Building Bazley's bound for ¹Σ⁺, ³Σ⁺ and ³Π in LiH₃⁴⁺ (line, R = 2.5 bohr)

Two electrons move in the continuum around fixed nuclei: H(1), Li, H(2) and H(3) lie on a line in that order, with spacing R, where R = 2.5. In atomic units Ĥ = h₁ + h₂ + 1/r₁₂, with h = −∇²/2 − 1/r_H(1) − 3/r_Li − 1/r_H(2) − 1/r_H(3). Energies omit the nuclear repulsion, 1/2.5 + 2·3/2.5 + 1/5 + 3/5 + 1/7.5 ≈ 3.733. The point group is C∞v, of whose rotations about the z axis only multiples of 45° are used to sort the states. In each of the sectors ¹Σ⁺ (totally symmetric), ³Σ⁺ and ³Π (transforming like x), the levels are E₀ ≤ E₁ ≤ …, with each multiplet counted once. Which configurations carry the lower bound on E₀?

Bounds are rounded outwards (lower ones down, upper ones up). Gaps and percentages come from the printed numbers.

The states of h below −1 are counted by the eigenvalues above 1 of its Birman–Schwinger kernel. Expanding that in 1540 Sturmians, with a bound on the rest, shows that eigenvalue number 19 is at most 0.962, so there are only 18: 8×σ + 4×π + δ. Gaussian orbitals |i⟩ approximate those, and 5×σ + π more, marked °, allow for correlation. Bounds on their residuals prove h ≥ Σ eᵢ|i⟩⟨i| − 1(1 − P), where P projects on all 25. These are the main ones used below, with their radius about the centre of charge, their mean inverse distance from each kind of centre (which shows where they sit) and their e:

orbital | √⟨r²⟩ | ⟨1/r_H(1)⟩ | ⟨1/r_Li⟩ | ⟨1/r_H(2)⟩ | ⟨1/r_H(3)⟩ | e
1σ | 1.01 | 0.40 | 3.00 | 0.40 | 0.20 | −5.502
2σ | 1.75 | 0.29 | 0.62 | 0.90 | 0.30 | −2.388
3σ | 2.69 | 0.80 | 0.68 | 0.32 | 0.17 | −2.211
1π | 1.86 | 0.36 | 0.79 | 0.38 | 0.20 | −2.050
4σ | 2.8 | 0.23 | 0.53 | 0.66 | 0.54 | −1.804
5σ | 3.3 | 0.69 | 0.49 | 0.33 | 0.32 | −1.590
2π | 2.8 | 0.30 | 0.41 | 0.45 | 0.27 | −1.423
3π | 3.7 | 0.35 | 0.42 | 0.28 | 0.20 | −1.218
7σ | 3.7 | 0.26 | 0.41 | 0.34 | 0.30 | −1.204
4π | 3.9 | 0.24 | 0.31 | 0.32 | 0.29 | −1.044
9σ° | 3.8 | 1.21 | 0.51 | 0.31 | 0.90 | −0.672
5π° | 2.3 | 0.36 | 1.37 | 0.36 | 0.19 | −0.433
12σ° | 2.5 | 0.31 | 2.17 | 0.63 | 0.49 | −0.132
13σ° | 3.2 | 1.01 | 1.00 | 0.52 | 0.55 | −0.081

Without repulsion a configuration has its bare energy, the sum of its e. A state with an electron outside P is only known to lie above −5.502 − 1 = −6.502, a ceiling on every bound from these orbitals. Bazley's projection restores part of the repulsion: by Cauchy–Schwarz, 1/r₁₂ is at least the operator that is (Q r₁₂ Q)⁻¹ on a set Q of configurations and 0 elsewhere, so that replacement lowers every level. A bound is set either by an eigenvalue of the matrix inside Q or by something left outside. Q starts from the lowest configuration. Each later step adds the lowest one outside if that holds the bound down, and otherwise the one that gains most at that step. The first few give a certificate: with their bare energies D on a diagonal and a rounded matrix M ≥ Q r₁₂ Q, completing squares in D + M⁻¹ − x leaves as many negative ones as there are eigenvalues below x. That is done with the exact M⁻¹ and shown rounded, without terms under 0.0005, and rounding M and x can leave it a little below the table's row for the same configurations. The conclusions use each table's last row, and not these short certificates.

¹Σ⁺ has 13·14/2 (σ⊗σ) + 5·6/2 (π⊗π) + 1·2/2 (δ⊗δ) = 107 configurations. From above, 128 correlated Gaussians give −9.2812, which leaves 1.7228 to recover from bare (1σ)².

added to Q | its bare energy | bound set by | E₀ ≥ | recovered
(1σ)² | −5.502 − 5.502 = −11.004 | Q's matrix | −9.633 | 79.6%
1σ 3σ | −5.502 − 2.211 = −7.713 | Q's matrix | −9.614 | 80.7%
1σ 12σ° | −5.502 − 0.132 = −5.634 | Q's matrix | −9.596 | 81.7%
1σ 7σ | −5.502 − 1.204 = −6.706 | Q's matrix | −9.583 | 82.5%
1σ 13σ° | −5.502 − 0.081 = −5.583 | Q's matrix | −9.567 | 83.4%
1σ 4σ | −5.502 − 1.804 = −7.306 | Q's matrix | −9.549 | 84.5%
1σ 9σ° | −5.502 − 0.672 = −6.174 | Q's matrix | −9.535 | 85.3%
all 107 |  | Q's matrix | −9.434 | 91.1%

For the first three, with x = −9.598:

rows of M | rows of M⁻¹, to four decimals | diagonal of D + M⁻¹ − x
0.730  −0.163  −0.139 | 1.4155  0.1185  0.1005 | 0.0095
−0.163  2.064  −0.138 | 0.1185  0.4965  0.0401 | 2.3815
−0.139  −0.138  2.121 | 0.1005  0.0401  0.4807 | 4.4447

The quadratic form is about 4.445(v₃ + 0.023v₁ + 0.009v₂)² + 2.381(v₂ + 0.049v₁)² + 0.0014v₁². Outside Q nothing is below 1σ 2σ at −7.890, so E₀ ≥ −9.598, against the table's −9.596.

³Σ⁺ has 13·12/2 (σ⊗σ) + 5·4/2 (π⊗π) = 88 configurations. From above, 256 correlated Gaussians give −7.3921, which leaves 0.4979 to recover from bare 1σ 2σ.

added to Q | its bare energy | bound set by | E₀ ≥ | recovered
1σ 2σ | −5.502 − 2.388 = −7.890 | 1σ 3σ | −7.713 | 35.5%
1σ 3σ | −5.502 − 2.211 = −7.713 | Q's matrix | −7.425 | 93.4%
1σ 4σ | −5.502 − 1.804 = −7.306 | Q's matrix | −7.419 | 94.6%
1σ 7σ | −5.502 − 1.204 = −6.706 | Q's matrix | −7.416 | 95.2%
1σ 5σ | −5.502 − 1.590 = −7.092 | Q's matrix | −7.414 | 95.6%
2σ 3σ | −2.388 − 2.211 = −4.599 | Q's matrix | −7.412 | 96.0%
1σ 12σ° | −5.502 − 0.132 = −5.634 | Q's matrix | −7.410 | 96.4%
all 88 |  | Q's matrix | −7.399 | 98.6%

For the first three, with x = −7.421:

rows of M | rows of M⁻¹, to four decimals | diagonal of D + M⁻¹ − x
2.14  −0.15  −0.58 | 0.4940  0.0264  0.0916 | 0.0250
−0.15  2.11  0.20 | 0.0264  0.4783  −0.0262 | 0.1863
−0.58  0.20  3.07 | 0.0916  −0.0262  0.3447 | 0.4597

The quadratic form is about 0.460(v₃ + 0.199v₁ − 0.057v₂)² + 0.185(v₂ + 0.171v₁)² + 0.0013v₁². Outside Q nothing is below 1σ 5σ at −7.092, so E₀ ≥ −7.421, against the table's −7.419.

³Π has 13·5 (σ⊗π) + 5·1 (π⊗δ) = 70 configurations. From above, 256 correlated Gaussians give −6.9084, which leaves 0.6436 to recover from bare 1σ 1π.

added to Q | its bare energy | bound set by | E₀ ≥ | recovered
1σ 1π | −5.502 − 2.050 = −7.552 | Q's matrix | −6.965 | 91.2%
1σ 3π | −5.502 − 1.218 = −6.720 | Q's matrix | −6.954 | 92.9%
1σ 5π° | −5.502 − 0.433 = −5.935 | Q's matrix | −6.944 | 94.5%
1σ 4π | −5.502 − 1.044 = −6.546 | Q's matrix | −6.941 | 94.9%
3σ 1π | −2.211 − 2.050 = −4.261 | Q's matrix | −6.938 | 95.4%
1π 4σ | −2.050 − 1.804 = −3.854 | Q's matrix | −6.938 | 95.4%
1π 5σ | −2.050 − 1.590 = −3.640 | Q's matrix | −6.936 | 95.7%
all 70 |  | Q's matrix | −6.924 | 97.6%

For the first three, with x = −6.945:

rows of M | rows of M⁻¹, to four decimals | diagonal of D + M⁻¹ − x
1.702  −0.468  −0.233 | 0.6392  0.1202  0.1363 | 0.0322
−0.468  3.295  −0.710 | 0.1202  0.3557  0.1632 | 0.5807
−0.233  −0.710  1.719 | 0.1363  0.1632  0.6676 | 1.6776

The quadratic form is about 1.678(v₃ + 0.081v₁ + 0.097v₂)² + 0.565(v₂ + 0.189v₁)² + 0.0009v₁². Outside Q nothing is below 1σ 2π at −6.925, so E₀ ≥ −6.945, against the table's −6.944.

Taking out of the full Q every configuration with an orbital of one symmetry lowers the bounds by:

orbitals | ¹Σ⁺ | ³Σ⁺ | ³Π
σ | 1.570 (to bare (1σ)²) | 0.491 (to bare 1σ 2σ) | 0.628 (to bare 1σ 1π)
π | 0.033 | 0.002 | 0.628 (to bare 1σ 1π)
δ | under 0.001 | unused | 0.002

The full bounds took 38 s. In the vector that attains each (uncertified), the slack comes from the projected repulsion and from replacing h by e. Those two parts reach from the unrounded bound up to that vector's own true energy, and so need not add up to the gap to the Gaussians' upper bound. That gap is also given relative to the ionization energy (the ion's ground energy, from a separate trial function, less this level's upper bound: −5.500 + 9.281 = 3.781 for ¹Σ⁺, −5.500 + 7.392 = 1.892 for ³Σ⁺, −5.500 + 6.908 = 1.408 for ³Π).

sector | leading weights | true − projected repulsion | ⟨h₁ + h₂⟩ − bare | gap
¹Σ⁺ | (1σ)² 0.980, 1σ 3σ 0.0069 | 1.6474 − 1.4892 = 0.1582 | 0.0151 | 0.1528 (4.0%)
³Σ⁺ | 1σ 2σ 0.895, 1σ 4σ 0.057, 1σ 3σ 0.037 | 0.4468 − 0.4410 = 0.0058 | 0.0032 | 0.0069 (0.36%)
³Π | 1σ 1π 0.934, 1σ 3π 0.040, 1σ 2π 0.014 | 0.5847 − 0.5708 = 0.0139 | 0.0088 | 0.0156 (1.1%)